A Schur complement for hard-core bosons on a graph of seven sites and 15 bonds

The bonds ⟨ij⟩ are 1–2, 1–3, 1–4, 1–5, 2–5, 2–6, 2–7, 3–5, 3–6, 3–7, 4–5, 4–6, 4–7, 5–6, 5–7. N bosons, at most one to a site, have H = Σ [V nᵢnⱼ − t(bᵢ†bⱼ + bⱼ†bᵢ)]. Enclose the lowest eigenvalue E₀ for
  (a) N = 4; t = 1 on 1–5, 2–5, 3–5, 4–5, 5–6, 5–7 and 2 elsewhere; V = 6 on 1–5, 2–5, 3–5, 4–5, 5–6, 5–7 and −2 elsewhere
  (b) N = 4; t = 2; V = −1
  (c) N = 4; t = 3; V = 4

Bounds, including intermediate ones, are rounded outwards (lower ones down, upper ones up). Percentages come from the rounded numbers as printed.

(a) No off-diagonal element is positive, so by Perron–Frobenius some ground state is nonnegative and has every symmetry. Up to the site permutations (1 2 6 3 7 4) and (1 6), the amplitudes (with their weights) are ψ₁ on 1111000 (6), ψ₂ on 1110100 (18), ψ₃ on 1110010 (9), ψ₄ on 1000111 (2). The weight w counts the configurations that share an amplitude. H is symmetric for the squared norm Σ wψ², and ⟨H⟩ = Σ wψ(Hψ)/Σ wψ². On the amplitudes, H acts as
  (Hψ)₁ = −6ψ₁ − 3ψ₂ − 12ψ₃ − ψ₄
  (Hψ)₂ = −ψ₁ + 6ψ₂ − 2ψ₃ − 2ψ₄
  (Hψ)₃ = −8ψ₁ − 4ψ₂ − 8ψ₃
  (Hψ)₄ = −3ψ₁ − 18ψ₂ + 18ψ₄

Single out ψ₃, which has the lowest diagonal entry. Call its index a, and write Hₐₖ for the coefficient of ψₖ in (Hψ)ₐ. The block Q of the other amplitudes has no positive off-diagonal element. So for any positive vector u, it exceeds the diagonal matrix of the ratios dₖ = (Qu)ₖ/uₖ by a sum of squares. Eliminating those amplitudes then proves H ≥ E, if E is below every dₖ and Σₖ HₐₖHₖₐ/(dₖ − E) ≤ Hₐₐ − E. With u = (1, …, 1) the ratios are −10, 3, −3, and E = −19.03 passes:
  96/(−10 + 19.03) + 8/(3 + 19.03) ≤ 10.9944 ≤ −8 + 19.03 = 11.03.

With u = (11, 2, 2) the ratios are −74/11, −3/2, −33/2, and E = −17.46 passes:
  96/(−74/11 + 17.46) + 8/(−3/2 + 17.46) ≤ 9.4459 ≤ −8 + 17.46 = 9.46.

For an upper bound, ψ = (8, 1, 7, 1) has Hψ = (−136, −18, −124, −24) and ⟨H⟩ = (−6528 − 324 − 7812 − 48)/(384 + 18 + 441 + 2) ≤ −17.4106. Second-order perturbation theory, Hₐₐ − Σₖ HₐₖHₖₐ/(Hₖₖ − Hₐₐ), gives −8 − 48 − 4/7 ≈ −56.571, provably too low.

Hence −17.46 ≤ E₀ ≤ −17.4106, a gap of 0.52% of the trial energy's depth below the best unsymmetrized configuration (at −8). Numerically (uncertified) E₀ ≈ −17.4202, so the lower bound has 81% of the slack.

(b) Now
  (Hψ)₁ = −3ψ₁ − 6ψ₂ − 12ψ₃ − 2ψ₄
  (Hψ)₂ = −2ψ₁ − 13ψ₂ − 4ψ₃ − 2ψ₄
  (Hψ)₃ = −8ψ₁ − 8ψ₂ − 4ψ₃
  (Hψ)₄ = −6ψ₁ − 18ψ₂ − 3ψ₄

Single out ψ₂. With u = (1, …, 1) the ratios are −17, −12, −9, and E = −21.7 passes:
  12/(−17 + 21.7) + 32/(−12 + 21.7) + 36/(−9 + 21.7) ≤ 8.6869 ≤ −13 + 21.7 = 8.7.

With u = (10, 9, 12) the ratios are −81/5, −116/9, −8, and E = −21.58 passes:
  12/(−81/5 + 21.58) + 32/(−116/9 + 21.58) + 36/(−8 + 21.58) ≤ 8.5634 ≤ −13 + 21.58 = 8.58.

For an upper bound, ψ = (7, 6, 6, 8) has Hψ = (−145, −132, −128, −174) and ⟨H⟩ = (−6090 − 14256 − 6912 − 2784)/(294 + 648 + 324 + 128) ≤ −21.5509. Second-order perturbation theory gives −13 − 6/5 − 32/9 − 18/5 ≈ −21.356, provably too high.

Hence −21.58 ≤ E₀ ≤ −21.5509, a gap of 0.18% of the trial energy's depth below the best unsymmetrized configuration (at −5). Numerically E₀ ≈ −21.5677, so the upper bound has 58% of the slack.

(c) Now
  (Hψ)₁ = 12ψ₁ − 9ψ₂ − 18ψ₃ − 3ψ₄
  (Hψ)₂ = −3ψ₁ + 8ψ₂ − 6ψ₃ − 3ψ₄
  (Hψ)₃ = −12ψ₁ − 12ψ₂ + 16ψ₃
  (Hψ)₄ = −9ψ₁ − 27ψ₂ + 12ψ₄

Single out ψ₂. With u = (1, …, 1) the ratios are −9, 4, 3, and E = −11.78 passes:
  27/(−9 + 11.78) + 72/(4 + 11.78) + 81/(3 + 11.78) ≤ 19.7554 ≤ 8 + 11.78 = 19.78.

With u = (7, 5, 8) the ratios are −30/7, −4/5, 33/8, and E = −10.1 passes:
  27/(−30/7 + 10.1) + 72/(−4/5 + 10.1) + 81/(33/8 + 10.1) ≤ 18.0799 ≤ 8 + 10.1 = 18.1.

For an upper bound, ψ = (7, 4, 5, 8) has Hψ = (−66, −43, −52, −75) and ⟨H⟩ = (−2772 − 3096 − 2340 − 1200)/(294 + 288 + 225 + 128) = −9408/935 ≤ −10.0620. Second-order perturbation theory gives 8 − 27/4 − 9 − 81/4 = −28, provably too low.

Hence −10.1 ≤ E₀ ≤ −10.0620, a gap of 0.17% of the trial energy's depth below the best unsymmetrized configuration (at 12). Numerically E₀ ≈ −10.0749, so the lower bound has 66% of the slack.